Effective mass along ∇x from the ground state's density, in an orthorhombic lattice with space group Pnnm

In the infinite continuum, H = −∇² + (∇²√ρ)/√ρ has ground state √ρ, where

ρ = 1 − 0.3 C₁ + 0.3 C₂ − 0.2 C₃
C₁ = cos x cos y
C₂ = cos x cos z
C₃ = sin x sin y cos z

The coordinates are the phases of the reciprocal basis vectors, in which ∇² = ∂x² + 1.5∂y² + 2∂z². For small k along ∇x the lowest band is φ|k|². Bound φ = m/m*, which is also a mean-field condensate's superfluid fraction at this density.

Bounds are rounded outwards (lower ones down, upper ones up). Percentages come from the printed numbers.

For periodic u, the state √ρ exp(iκ(x + u)) has energy κ²J, where J = ⟨ρ|∇(x + u)|²⟩ is a mean over the cell. The best u is exact to order κ², so φ = min J. Subdividing the cell proves 0.39 ≤ ρ ≤ 1.61, so φ ≥ 0.39. By Cauchy–Schwarz, any conserved current also gives a lower bound. A uniform one gives φ ≥ 1/⟨1/ρ⟩ ≥ 0.94, and straight streamlines (Leggett) the mean of each line's harmonic mean, φ ≥ 0.94. At fixed x, ρ averages to 1, so no u(x) improves on φ ≤ 1.

Any u has a residual r = ∇·ρ∇(x + u), and correcting it would lower J by exactly ⟨r (−∇·ρ∇)⁻¹ r⟩. Replacing ρ there by its extremes puts the minimum between J − R/0.39 and J − R/1.61, where R = ⟨r (−∇²)⁻¹ r⟩. These 14 waves are needed, with −∇²f = tf:

wave | t | mean square
f₁ = sin x cos y | 2.5 | 1/4
f₂ = sin x cos z | 3 | 1/4
f₃ = cos x sin y cos z | 4.5 | 1/8
f₄ = sin y | 1.5 | 1/2
f₅ = sin 2x | 4 | 1/2
f₆ = cos 2x sin y | 5.5 | 1/4
f₇ = sin 2x cos y cos z | 7.5 | 1/8
f₈ = sin 2y cos z | 8 | 1/4
f₉ = sin y cos 2z | 9.5 | 1/4
f₁₀ = sin 2x cos 2y | 10 | 1/4
f₁₁ = cos 2x sin 2y cos z | 12 | 1/8
f₁₂ = sin 2x cos 2z | 12 | 1/4
f₁₃ = cos 2x sin y cos 2z | 13.5 | 1/8
f₁₄ = sin 2x cos 2y cos 2z | 18 | 1/8

∇x·∇C₁ = −f₁, ∇x·∇C₂ = −f₂ and ∇x·∇C₃ = f₃. So u = 0 has r = 0.3 f₁ − 0.3 f₂ − 0.2 f₃ and R = 0.3²×(1/4)/2.5 + 0.3²×(1/4)/3 + 0.2²×(1/8)/4.5 ≈ 0.01761, giving 0.954 ≤ φ ≤ 0.990. Next vary u in f₁, f₂ and f₃.

−∇·(C₁∇f₁) = (1/2) f₅ + (5/4) f₁₀
−∇·(C₂∇f₁) = (7/4) f₇
−∇·(C₃∇f₁) = (3/4) f₈ − (5/4) f₁₁
−∇·(C₁∇f₂) = 2 f₇
−∇·(C₂∇f₂) = (1/2) f₅ + (3/2) f₁₂
−∇·(C₃∇f₂) = −(1/2) f₆ + f₉ − (3/2) f₁₃
−∇·(C₁∇f₃) = (5/4) f₈ + (7/4) f₁₁
−∇·(C₂∇f₃) = (3/8) f₄ + (7/8) f₆ + (11/8) f₉ + (15/8) f₁₃
−∇·(C₃∇f₃) = (1/4) f₅ − (5/8) f₁₀ + (3/4) f₁₂ − (9/8) f₁₄

With coefficients c₁, c₂ and c₃, J = 1 − 0.15 c₁ + 0.15 c₂ + 0.05 c₃ + 0.625 c₁² + 0.75 c₂² + 0.5625 c₃². Near its minimum, u = 0.12 f₁ − 0.1 f₂ − 0.04 f₃ has J ≈ 0.98240 and
r = −0.02 f₃ + 0.0045 f₄ + 0.031 f₅ + 0.0205 f₆ − 0.123 f₇ + 0.003 f₈ − 0.0035 f₉ + 0.05 f₁₀ − 0.051 f₁₁ + 0.039 f₁₂ + 0.0525 f₁₃ + 0.009 f₁₄.
Then R ≈ 0.000557 (its largest parts being 45% from f₇, 22% from f₅ and 11% from f₁₀), so 0.9809 ≤ φ ≤ 0.9821. The best u has the symmetry of ∇x·∇ρ, and all such waves up to a cutoff give:

symmetrized waves in u | J ≤ | φ ≥ | φ ≤ | width/(1 − φ) | time
5 with t ≤ 4.5 | 0.98227 | 0.98114 | 0.98200 | 4.7% | 4 ms
11 with t ≤ 9.5 | 0.98198 | 0.98151 | 0.98187 | 2.0% | 1 ms
25 with t ≤ 16.5 | 0.981791 | 0.981753 | 0.981782 | 0.16% | 5 ms
57 with t ≤ 28.5 | 0.9817733 | 0.9817712 | 0.9817728 | 0.0088% | 3 ms
129 with t ≤ 51 | 0.98177225 | 0.98177220 | 0.98177224 | 0.00022% | 4 ms

So 1.01856617 ≤ m*/m ≤ 1.01856623. Second order in ρ − 1 gives 1 − 0.01761, which is provably too high, by about 3.4% of 1 − φ. Along ∇y, φ lies in [0.9843, 0.9844], so that direction is lighter. Along ∇z, φ lies in [0.9821, 0.9822], so that direction is lighter.

Changing the modulation gives:

ρ | second order | certified φ
1 − 0.15 C₁ + 0.15 C₂ − 0.1 C₃ | 0.9956 | [0.9955, 0.9956]
1 + 0.3 C₂ − 0.2 C₃ | 0.9914 | [0.9912, 0.9913]
1 − 0.3 C₁ − 0.2 C₃ | 0.9899 | [0.9897, 0.9898]
1 − 0.3 C₁ + 0.3 C₂ | 0.9835 | [0.9829, 0.9830]